Relaxation rate of a facilitated spin chain with additive rates

In equilibrium the sites of an infinite chain independently hold 0 or 1, with probabilities 1/4 and 3/4. Site i is redrawn at a rate equal to the number of the sets {i + 1}, {i + 2} and {i + 3} that hold only 1's. Bound the generator's gap Δ.

All bounds are rounded outwards (lower ones down, upper ones up). The percentage width comes from the printed bounds, as does the percentage after “at least”, which is rounded down.

Minus the generator is H = Σhᵢ, where hᵢ = g(1 − average over site i), and the rate g depends on the context, which is written with a dot for that site. A site with 111 on its right is always mobile, so that string can spread to free any site, and only constants are invariant.

On 2 free sites (in parentheses) between fixed ones, the nonzero blocks of H are
(00,01,10,11)001: [[3,−3,0,0], [−1,4,0,−3], [0,0,3,−3], [0,−1,−1,2]]/4, eigenvalues 0, 1/2, 1, 3/2
(00,01,10,11)010 (and 1 more with this spectrum): [[6,−3,−3,0], [−1,7,0,−6], [−1,0,4,−3], [0,−2,−1,3]]/4, eigenvalues 0, 1, 3/2, 5/2
(00,01,10,11)011 (and 1 more with this spectrum): [[9,−6,−3,0], [−2,8,0,−6], [−1,0,7,−6], [0,−2,−2,4]]/4, characteristic polynomial x(x − 2)(2x² − 10x + 11), eigenvalues 0, (5 − √3)/2, 2, (5 + √3)/2
(00,01,10,11)110: [[12,−6,−6,0], [−2,11,0,−9], [−2,0,8,−6], [0,−3,−2,5]]/4, characteristic polynomial x(x − 2)(2x² − 14x + 23), eigenvalues 0, 2, (7 − √3)/2, (7 + √3)/2
(00,01,10,11)111: [[15,−9,−6,0], [−3,12,0,−9], [−2,0,11,−9], [0,−3,−3,6]]/4, characteristic polynomial x(x − 3)(4x² − 32x + 57), eigenvalues 0, (8 − √7)/2, 3, (8 + √7)/2
(01,11)000: [[3,−3], [−1,1]]/4, eigenvalues 0, 1

On 3 free sites, the slowest blocks of H are
(000,001,010,011,100,101,110,111)001: [[3,−3,0,0,0,0,0,0], [−1,7,0,−3,0,−3,0,0], [0,0,6,−3,0,0,−3,0], [0,−1,−1,8,0,0,0,−6], [0,0,0,0,3,−3,0,0], [0,−1,0,0,−1,5,0,−3], [0,0,−1,0,0,0,4,−3], [0,0,0,−2,0,−1,−1,4]]/4, characteristic polynomial x(2x − 1)(x − 1)(2x − 3)²(x − 2)(4x² − 14x + 7), eigenvalues 0, 1/2, (7 − √21)/4, 1, 3/2 (×2), …
(000,001,010,011,100,101,110,111)010: [[6,−3,−3,0,0,0,0,0], [−1,10,0,−6,0,−3,0,0], [−1,0,7,−3,0,0,−3,0], [0,−2,−1,9,0,0,0,−6], [0,0,0,0,6,−3,−3,0], [0,−1,0,0,−1,8,0,−6], [0,0,−1,0,−1,0,5,−3], [0,0,0,−2,0,−2,−1,5]]/4, characteristic polynomial x(x − 1)(2x − 3)(x − 2)(2x − 5)(8x³ − 56x² + 116x − 69), eigenvalues 0, 1, 1.04, 3/2, 2, …

A short certificate, checked exactly, is M = (1/2){h₁,h₂} + (1/2){h₂,h₃} + (1/2){h₁,h₃} + (1/2){h₂,h₄} + {h₁,h₄} + ΣᵢΣ_P aᵢ(P) g(P) Pᵢ ≥ 0, where h = Σg(P) P, with one projector P for each context:
context | g | a₁, a₂, a₃, a₄ | g − Σa
·001 | 1 | −1/2, −2/3, 1/2, 2/3 | 1
·010 | 1 | −1/4, −1/3, 1/2, 1/12 | 1
·011 | 2 | 1/2, −1/2, 1/4, 3/4 | 1
·100 | 1 | 0, 0, 0, 0 | 1
·101 | 2 | 1/3, 1/3, 1/3, 0 | 1
·110 | 2 | 1/4, 1/2, 1/4, 0 | 1
·111 | 3 | 1, 1/2, 1/2, 0 | 1
The anticommutators have total weight 1 at each distance up to 3, as in H², and farther terms commute and have products ≥ 0. So the translates of M add up to at most H² − H, and Δ ≥ 1.

Upper bounds. A test function Σₓe^(ikx)uₓ gives Δ ≤ f/S, its Dirichlet form over its variance, per site. Below, [w] is 1 where the string w occurs and 0 elsewhere. For u = [10] at k = π, f sums probability × rate × |change|² over one direction of each move that contributes: 0(1→0)001 9/1024 × 1/4 × 1; 0(1→0)010 9/1024 × 1/4 × 1; 0(1→0)011 27/1024 × 1/2 × 1; 1(1→0)001 27/1024 × 1/4 × 4; 1(1→0)010 27/1024 × 1/4 × 4; 1(1→0)011 81/1024 × 1/2 × 4; 1(1→0)100 27/1024 × 1/4 × 1; 1(1→0)101 81/1024 × 1/2 × 1; 1(1→0)110 81/1024 × 1/2 × 1; 1(1→0)111 243/1024 × 3/4 × 1. S is the Fourier sum of the covariances at all distances, and both come from unrounded values. The best few distinct bounds from each length of string, with k the best multiple of π/2 or π/3 for each u:
u | mean | covariance at distance 0, 1, … | k | S | f | Δ ≤
[0] | 1/4 | 3/16 | 0 | 3/16 | 27/64 | 9/4
[00] | 1/16 | 15/256, 3/256 | 0 | 21/256 | 27/128 | 18/7
[10] | 3/16 | 39/256, −9/256 | π | 57/256 | 63/128 | 42/19
[101] | 9/64 | 495/4096, −81/4096, 27/4096 | π | 711/4096 | 3501/8192 | 389/158
[110] | 9/64 | 495/4096, −81/4096, −81/4096 | π/2 | 657/4096 | 3447/8192 | 383/146
[0000] | 1/256 | 255/65536, 63/65536, 15/65536, 3/65536 | 0 | 417/65536 | 549/32768 | 366/139
[00000] | 1/1024 | 0.000976, 0.000243, 0.0000601, 0.0000143, … | 0 | 0.001616 | 0.004189 | 2.60
[000000] | 1/4096 | 0.000244, 0.0000610, 0.0000152, 3.76×10⁻⁶, … | 0 | 0.0004061 | 0.001047 | 2.58
Optimizing u on 2, 3, 7, 9 sites (2, 4, 64, 256 parameters, 0.3 s) gives Δ ≤ 2.15, 2.03, 1.78, 1.74.

Lower bounds. Let εₘ be the least nonzero level of m consecutive terms with the worst fixed boundary. Terms more than 3 apart commute, so their products are ≥ 0, and ‖h‖ ≤ 3. Squaring the block and adding its translates, as Knabe did, then gives Δ ≥ (mεₘ − 3² × 3)/(m − 3), which no length below makes positive. More flexibly, a semidefinite program makes Σᵢⱼhᵢhⱼ/(m − |i − j|) − γΣhᵢ/m + Y⊗1 − 1⊗Y ≥ 0 on the block, where Y acts on the excited states of m − 1 terms, within each class of strings that they connect. Over all translates Y cancels and only distant products are missing, so H² ≥ γH and Δ ≥ γ.
m | largest matrix | εₘ ≥ | that boundary | unknowns in Y | γ | seconds
4 | 16 | 1/2 | …001 | 203 | 0.999 | 0.07
5 | 32 | 1/2 | …001 | 875 | 0.999 | 0.3
6 | 64 | 1/2 | …001 | 3627 | 0.999 | 8
7 | 128 | 0.499999 | …001 | – | not run | 0.07
8 | 256 | 0.499999 | …001 | – | not run | 0.2

What mattered at m = 5. Each version of that inequality is limited by a worst block state (uncertified), whose products at distance 0, 1, … add up to about the best γ, in units of its energy. With Y = 0 it has ≈0, 12, 6, 6, 76% of its energy on successive terms, whereas Y forces equal shares.
version | % of its energy in the leading contexts | products by distance | γ
Y = 0 | ·001: 86, ·010: 6, ·100: 6, ·011: 1, the rest: 1 | 1.024, −0.002, −0.138, −0.679, ≈0 | 0.205
no products beyond distance 3 | ·100: 100 | 1.000, ≈0, ≈0, ≈0 | 0.999
full | ·100: 100 | 1.000, ≈0, ≈0, ≈0, ≈0 | 0.999

So 1 ≤ Δ ≤ 1.74, a width of 43% of the upper bound. The level ε₈ ≤ 0.500001, with ≈0, ≈0, ≈0, ≈0, ≈0, ≈0, 50, 50% of its energy on successive terms, lies at least 49% below Δ: the ends put it inside the bulk gap.